The second light-hole miniband of a GaAs/AlGaAs superlattice with three layers in 18 nm

At zero in-plane momentum, a light hole's envelope u(z) has H = −(d/dz) p (d/dz) + V, with p = (38.1/m) meV nm² for a relative mass m. These model layers repeat without end:

layer | material | d (nm) | V (meV) | m
1 | Al0.2Ga0.8As | 4 | 100 | 0.11
2 | GaAs | 10 | 0 | 0.09
3 | Al0.1Ga0.9As | 4 | 50 | 0.1

Enclose miniband 2 for all Bloch vectors, in meV.

All bounds are rounded outwards (lower ones down, upper ones up). Widths, gaps and percentages come from the printed bounds.

A free (Neumann) cut lets u jump, so it can only lower the levels. A hard (Dirichlet) one forces u = 0, and can only raise them. Neither leaves any dependence on the Bloch vector. Cutting all three interfaces leaves boxes with levels V + p(jπ/d)², from j = 0 if free and j = 1 if hard. Here p ≈ 346.36, 423.33, 381.00 and pπ²/d² ≈ 213.65, 41.781, 235.02. Rounded outwards, the free levels start 0, 41, 50 and the hard ones 42, 168, 286.

Each level is certified by a count. A layer's solution with end values u and w gives ⟨H − E⟩ = a(u² + w²) − 2buw, where q = √(|E − V|/p), a = pq cot qd and b = pq/sin qd (hyperbolic if E < V). Adding these forms gives an exact Schur complement, a cyclic matrix in which neighbouring interfaces couple by −b (the last by +b if u is antiperiodic). So the levels below E number Σ ⌊qd/π⌋, over layers with E > V, plus that matrix's negative pivots (Wittrick–Williams).

By Floquet theory the bottom of miniband 2 is the second antiperiodic level. At E = 58.2, with p and q unrounded in the later columns:

layer | E − V | q | qd | a | b
1 | −41.8 | 0.3474 | 1.390 | 136.256 | 63.935
2 | 58.2 | 0.3708 | 3.708 | 246.925 | −292.592
3 | 8.2 | 0.1467 | 0.587 | 84.057 | 100.945

From the interface before layer 1, the diagonal is 220.313, 383.181, 330.982 and the corner entry 100.945. These rounded entries have pivots 220, 365, 0.57, of the same signs as the exact ones, so the count is 1 + 0 = 1 and the bottom is above 58.2.

The top of miniband 2 is the second periodic level. At E = 69.8:

layer | E − V | q | qd | a | b
1 | −30.2 | 0.2953 | 1.181 | 123.55 | 69.31
2 | 69.8 | 0.4061 | 4.061 | 131.17 | −216.23
3 | 19.8 | 0.2280 | 0.912 | 67.26 | 109.85

From the interface before layer 1, the diagonal is 190.81, 254.72, 198.43 and the corner entry −109.85. These rounded entries have pivots 191, 230, −0.26, of the same signs as the exact ones, so the count is 1 + 1 = 2 and the top is below 69.8.

Bisecting on the same count gives the levels for each choice of cut:

cut at | bottom ≥ | top ≤ | excess over the last row's width | time
every interface | 41 | 168 | 1001% | –
middle of layer 1 only | 57.9 | 70.7 | 11% | 43 ms on average
middle of layer 2 only | 19.6 | 75.2 | 382% | –
middle of layer 3 only | 56.5 | 80.1 | 105% | –
no cut | 58.25 | 69.78 | – | 42 ms

The free cut in layer 1 loses about 0.35 at the bottom. Adding γu² just after it and subtracting γu² just before it changes nothing in the uncut crystal, but makes the bound 58.18 at γ = 11, 58.25 at γ = 21 and 57.93 at γ = 42 meV nm. These γ are chosen from the uncut crystal's edge state, as about half, once and twice its p(du/dz)/u ≈ 21.0 there.

With no cut, the bottom is also at most 58.26 and the top at least 69.77, so the width lies in [11.51, 11.53]. Miniband 1 ends in [18.29, 18.30], so the gap below lies in [39.95, 39.97]. Miniband 3 starts in [101.55, 101.56], so the gap above lies in [31.77, 31.79].